Which excitation classes a density-matrix bound needs: GaBr, (10e, 8o)

The bond length is set to 2.37 Å. H is the Coulomb Hamiltonian of 10 electrons in the 8 natural orbitals of a ¹A₁ CASSCF/cc-pVTZ solution, with 28 inner orbitals (14 a₁, 2 a₂, 6 b₁, 6 b₂) kept full. This finite model is defined by its integrals in double precision, and its lower bounds say nothing about the continuum.

Orbitals (C2v labels; main atomic weights; outer means beyond the valence shells):
1 (a₁): Br 4sσ
2 (b₁), 3 (b₂): Br 4pπ
4 (a₁): σ; Br 4p 80%, Ga 4p 10%
5 (a₁): σ on Ga; Ga 4s 85%, Ga 4p 12%
6 (b₁), 7 (b₂): Ga 4pπ
8 (a₁): partly outer σ

The determinant Φ with occupations |22222000⟩ lies at −4495.8246 hartree. E is H's lowest singlet eigenvalue, in millihartree (mEh) from there, and −E will be called the correlation energy. If operators are sorted by whether each index is filled or empty in Φ, which classes tighten the lower bound?

Energy bounds are rounded outwards (lower ones down, upper ones up). The gaps and percentages that follow come from the printed numbers.

⟨H⟩ is linear in the one- and two-electron density matrices (the moments), so its minimum under conditions that every state obeys is a lower bound, here certified in interval arithmetic. The minimizing moments are called the optimum. With annihilators a, occupations n = a†a and their total N, ⟨B†B⟩ ≥ 0 for any linear combination B of monomials aa (D), a†a† (Q) or a†a (G). For aaa (T1) or a†aa (T2), the three-electron terms cancel in ⟨B†B + BB†⟩ ≥ 0. The moments are spin-invariant, and obey the sum rules ⟨X(N − 10)⟩ = ⟨XS_z⟩ = 0 for X = 1 or a†a.

Full CI (328 ¹A₁ functions) gives a state Ψ with the leading weights |22222000⟩ 0.943, |22220200⟩ 0.022, |22220020⟩ 0.022, |22202002⟩ 0.0054, |21212101⟩ 0.0019, |22112011⟩ 0.0019 and occupations 1.999, 1.996, 1.996, 1.984, 1.910, 0.048, 0.048, 0.019. Ψ proves E ≤ −40.2712 and is numerically exact, so a lower bound's gap to that is its own slack. DQG gives E ≥ −43.25 in 0.1 s, a gap of 2.9788 mEh, or 7.4% of the correlation energy.

Write o for an annihilator on the filled orbitals 1, 2, 3, 4 and 5, and v for one on the empty 6, 7 and 8. The column Φ has ⟨B†B⟩, or ⟨B†B + BB†⟩, in Φ for a monomial B on distinct spin orbitals. Moments are uncertified. Barring one class of monomials from the B of DQG gives:
class | monomials | Φ | E ≥ without it | factor on the gap
oo (D) | C(10,2) = 45 | 1 | −44.72 | ×1.49
ov (D) | 10×6 = 60 | 0 | −43.29 | ×1.01
vv (D) | C(6,2) = 15 | 0 | −44.74 | ×1.50
o†o† (Q) | C(10,2) = 45 | 0 | −50.70 | ×3.50
o†v† (Q) | 10×6 = 60 | 0 | −44.64 | ×1.47
v†v† (Q) | C(6,2) = 15 | 1 | −47.62 | ×2.47
o†o (G) | 10×10 = 100 | 0 | −64.6 | ×8.17
o†v (G) | 10×6 = 60 | 0 | −81.1 | ×13.7
v†o (G) | 6×10 = 60 | 1 | −66.2 | ×8.70
v†v (G) | 6×6 = 36 | 0 | −61.6 | ×7.16

Without vv, the optimum violates D, for example on orbitals 5 [σ on Ga] and 6, 7 [Ga 4pπ]. Take B₁ = a₅↓a₅↑, B₂ = a₇↓a₇↑ and B₃ = a₆↓a₆↑.
rounded mean of | Ψ | optimum
B₁†B₁ = n₅↑n₅↓ | 0.954 | 0.945
B₂†B₂ = n₇↑n₇↓ | 0.022 | 0.014
B₃†B₃ = n₆↑n₆↓ | 0.022 | 0.014
B₁†B₂ = a†₅↑a†₅↓a₇↓a₇↑ | −0.145 | −0.156
B₁†B₃ = a†₅↑a†₅↓a₆↓a₆↑ | −0.145 | −0.156
B₂†B₃ = a†₇↑a†₇↓a₆↓a₆↑ | 0.022 | −0.014
For B = B₁ + 2B₂ + 2B₃, the last column gives ⟨B†B⟩ = 0.945 + 4×0.014 + 4×0.014 − 4×0.156 − 4×0.156 − 8×0.014 = −0.303, against 0.146 in Ψ.

Without o†o†, the optimum violates Q, for example on orbitals 2, 3 [Br 4pπ]. Take B₁ = a†₃↑a†₃↓ and B₂ = a†₂↑a†₂↓.
rounded mean of | Ψ | optimum
B₁†B₁ = (1−n₃↑)(1−n₃↓) = 1 − n₃↑ − n₃↓ + n₃↑n₃↓ | 0.000 | −0.002
B₂†B₂ = (1−n₂↑)(1−n₂↓) = 1 − n₂↑ − n₂↓ + n₂↑n₂↓ | 0.000 | −0.002
B₁†B₂ = a₃↓a₃↑a†₂↑a†₂↓ = a†₂↑a†₂↓a₃↓a₃↑ | 0.000 | −0.008
The last column's −0.002 for B₁ is already impossible, and the cross term makes it worse. For B = B₁ + B₂, ⟨B†B⟩ = −0.002 − 0.002 − 2×0.008 = −0.020, against 0.000 in Ψ.

Without o†v, the optimum violates G, for example on orbitals 3 [Br 4pπ], 4 [σ], 7 [Ga 4pπ] and 8 [partly outer σ]. Take B₁ = a†₈↓a₄↓, B₂ = a†₇↑a₃↑ and B₃ = a†₄↑a₈↑.
rounded mean of | Ψ | optimum
B₁†B₁ = n₄↓(1−n₈↓) = n₄↓ − n₄↓n₈↓ | 0.990 | 0.953
B₂†B₂ = n₃↑(1−n₇↑) = n₃↑ − n₃↑n₇↑ | 0.976 | 0.938
B₃†B₃ = (1−n₄↑)n₈↑ = n₈↑ − n₄↑n₈↑ | 0.008 | 0.024
B₁†B₂ = a†₄↓a₈↓a†₇↑a₃↑ = −a†₄↓a†₇↑a₈↓a₃↑ | −0.003 | 0.001
B₁†B₃ = a†₄↓a₈↓a†₄↑a₈↑ = a†₄↑a†₄↓a₈↓a₈↑ | −0.075 | −0.163
B₂†B₃ = a†₃↑a₇↑a†₄↑a₈↑ = a†₃↑a†₄↑a₈↑a₇↑ | 0.021 | 0.100
For B = B₁ − B₂ + 6B₃, the last column gives ⟨B†B⟩ = 0.953 + 0.938 + 36×0.024 − 2×0.001 − 12×0.163 − 12×0.100 = −0.403, against 1.108 in Ψ.

Now add one three-index class to DQG. An eigenvalue is the least value of a condition's mean square over B with coefficients of norm 1, here at the DQG optimum (– if above −10⁻⁵).
class | monomials | Φ | eigenvalue | E ≥ | gap closed
ooo (T1) | C(10,3) = 120 | 1 | – | −43.25 | 0%
oov (T1) | C(10,2)×6 = 270 | 0 | −0.0023 | −42.91 | 11%
ovv (T1) | 10×C(6,2) = 150 | 0 | −0.0016 | −42.67 | 19%
vvv (T1) | C(6,3) = 20 | 1 | – | −43.25 | 0%
o†oo (T2) | 10×C(10,2) = 450 | 0 | −0.00099 | −43.06 | 6.4%
o†ov (T2) | 10×10×6 = 600 | 0 | −0.0024 | −42.94 | 10%
o†vv (T2) | 10×C(6,2) = 150 | 1 | – | −43.25 | 0%
v†oo (T2) | 6×C(10,2) = 270 | 1 | – | −43.25 | 0%
v†ov (T2) | 6×10×6 = 360 | 0 | −0.0015 | −42.56 | 23%
v†vv (T2) | 6×C(6,2) = 90 | 0 | – | −43.25 | 0%

Within v†ov, the DQG optimum violates T2, for example on orbitals 4 [σ], 6 [Ga 4pπ] and 8 [partly outer σ]. Take B₁ = a†₈↓a₆↑a₄↑ and B₂ = a†₆↓a₈↑a₄↑ (braces are anticommutators).
rounded mean of | Ψ | DQG
{B₁†, B₁} = n₄↑n₆↑(1−n₈↓) + (1−n₄↑)(1−n₆↑)n₈↓ = n₈↓ + n₄↑n₆↑ − n₄↑n₈↓ − n₆↑n₈↓ | 0.0281 | 0.0298
{B₂†, B₂} = n₄↑(1−n₆↓)n₈↑ + (1−n₄↑)n₆↓(1−n₈↑) | 0.0016 | 0.0003
{B₁†, B₂} = −[n₄↑ + (1−n₄↑)]a†₆↑a†₆↓a₈↓a₈↑ = −a†₆↑a†₆↓a₈↓a₈↑ | −0.0032 | −0.0070
In the last column the cross term's size exceeds the Cauchy–Schwarz limit √(0.0298×0.0003) = 0.0030. For B = B₁ + 3B₂, ⟨B†B + BB†⟩ = 0.0298 + 9×0.0003 − 6×0.0070 = −0.0095, against 0.0233 in Ψ. Alone, this 2×2 block gives E ≥ −43.21, closing 1.3% of the gap.

Two classes in the same B also bring their cross terms. The best six of the 21 pairs within T1 or T2:
pair | their separate shares | E ≥ | gap closed
o†oo with o†vv | 6.4% and 0% | −41.961 | 43%
o†ov with v†vv | 10% and 0% | −41.996 | 42%
o†oo with v†ov | 6.4% and 23% | −42.074 | 39%
oov with vvv | 11% and 0% | −42.160 | 37%
ooo with ovv | 0% and 19% | −42.245 | 34%
o†ov with v†ov | 10% and 23% | −42.30 | 32%

Across o†oo and o†vv, the DQG optimum violates T2, for example on orbitals 2 [Br 4pπ], 5 [σ on Ga] and 6, 7 [Ga 4pπ]. Take B₁ = n₂↑a₅↑, B₂ = a†₅↓a₇↓a₇↑, B₃ = a†₅↓a₆↓a₆↑ and B₄ = n₅↓a₅↑, with {B₁†, B₂} = {B₁†, B₃} = 0.
rounded mean of | Ψ | DQG
{B₁†, B₁} = n₂↑n₅↑ + n₂↑(1−n₅↑) = n₂↑ | 0.99793 | 0.99686
{B₂†, B₂} = (1−n₅↓)n₇↑n₇↓ + n₅↓(1−n₇↑)(1−n₇↓) | 0.97389 | 0.97269
{B₃†, B₃} = (1−n₅↓)n₆↑n₆↓ + n₅↓(1−n₆↑)(1−n₆↓) | 0.97389 | 0.97269
{B₄†, B₄} = n₅↑n₅↓ + (1−n₅↑)n₅↓ | 0.95492 | 0.95009
{B₁†, B₄} = n₂↑n₅↑n₅↓ + n₂↑(1−n₅↑)n₅↓ = n₂↑n₅↓ | 0.95305 | 0.94894
{B₂†, B₃} = [(1−n₅↓) + n₅↓]a†₇↑a†₇↓a₆↓a₆↑ = a†₇↑a†₇↓a₆↓a₆↑ | 0.02209 | 0.02501
{B₂†, B₄} = a†₇↑a†₇↓a₅↓a†₅↓a₅↓a₅↑ = a†₇↑a†₇↓a₅↓a₅↑ | −0.14476 | −0.15442
{B₃†, B₄} = a†₆↑a†₆↓a₅↓a†₅↓a₅↓a₅↑ = a†₆↑a†₆↓a₅↓a₅↑ | −0.14476 | −0.15442
For B = 17B₁ − 3B₂ − 3B₃ − 18B₄, the last column gives ⟨B†B + BB†⟩ = 289×0.99686 + 9×0.97269 + 9×0.97269 + 324×0.95009 − 612×0.94894 + 18×0.02501 − 108×0.15442 − 108×0.15442 = −0.22570, against 1.18873 in Ψ. Alone, this 4×4 block gives E ≥ −43.23, closing 0.7% of the gap.

Across o†ov and v†vv, the DQG optimum violates T2, for example on orbitals 2 [Br 4pπ], 4 [σ], 5 [σ on Ga], 6 [Ga 4pπ] and 8 [partly outer σ]. Take B₁ = a†₄↓a₈↑a₂↓, B₂ = a†₅↓a₈↑a₂↓ and B₃ = a†₈↓a₈↑a₆↓.
rounded mean of | Ψ | DQG
{B₁†, B₁} = n₂↓(1−n₄↓)n₈↑ + (1−n₂↓)n₄↓(1−n₈↑) = n₄↓ − n₂↓n₄↓ + n₂↓n₈↑ − n₄↓n₈↑ | 0.00640 | 0.00812
{B₂†, B₂} = n₂↓(1−n₅↓)n₈↑ + (1−n₂↓)n₅↓(1−n₈↑) | 0.00172 | 0.00352
{B₃†, B₃} = n₆↓n₈↑(1−n₈↓) + (1−n₆↓)(1−n₈↑)n₈↓ | 0.00273 | 0.00163
{B₁†, B₂} = −[n₂↓n₈↑ − (1−n₂↓)(1−n₈↑)]a†₅↓a₄↓ = (1 − n₂↓ − n₈↑)a†₅↓a₄↓ | 0.00062 | −0.00055
{B₁†, B₃} = [n₈↑ + (1−n₈↑)]a†₂↓a†₈↓a₆↓a₄↓ = a†₂↓a†₈↓a₆↓a₄↓ | −0.00262 | −0.00303
{B₂†, B₃} = [n₈↑ + (1−n₈↑)]a†₂↓a†₈↓a₆↓a₅↓ = a†₂↓a†₈↓a₆↓a₅↓ | −0.00084 | −0.00175
For B = B₁ + B₂ + 2B₃, the last column gives ⟨B†B + BB†⟩ = 0.00812 + 0.00352 + 4×0.00163 − 2×0.00055 − 4×0.00303 − 4×0.00175 = −0.00206, against 0.00644 in Ψ. Alone, this 3×3 block gains next to nothing.

From the best pair, classes are added according to the eigenvalue that they expose at the last optimum.
added | eigenvalue | spin-adapted operators | E ≥ | gap over −E | DQG gap closed | seconds
o†oo, o†vv | −0.0037 | 235 | −41.961 | 4.2% | 43% | 0.2
v†ov | −0.0023 | 370 | −41.024 | 1.9% | 75% | 0.5
o†ov | −0.0013 | 595 | −40.606 | 0.83% | 89% | 1.3
v†oo | −0.00034 | 700 | −40.489 | 0.54% | 93% | 1.7
v†vv | −0.00028 | 736 | −40.3301 | 0.15% | 98% | 1.4
ooo, oov, ovv, vvv | not calculated | 960 | −40.3301 | 0.15% | 98% | 2.0

With 24% of the operators, o†oo and o†vv bring 44% of what all of T1 and T2 bring.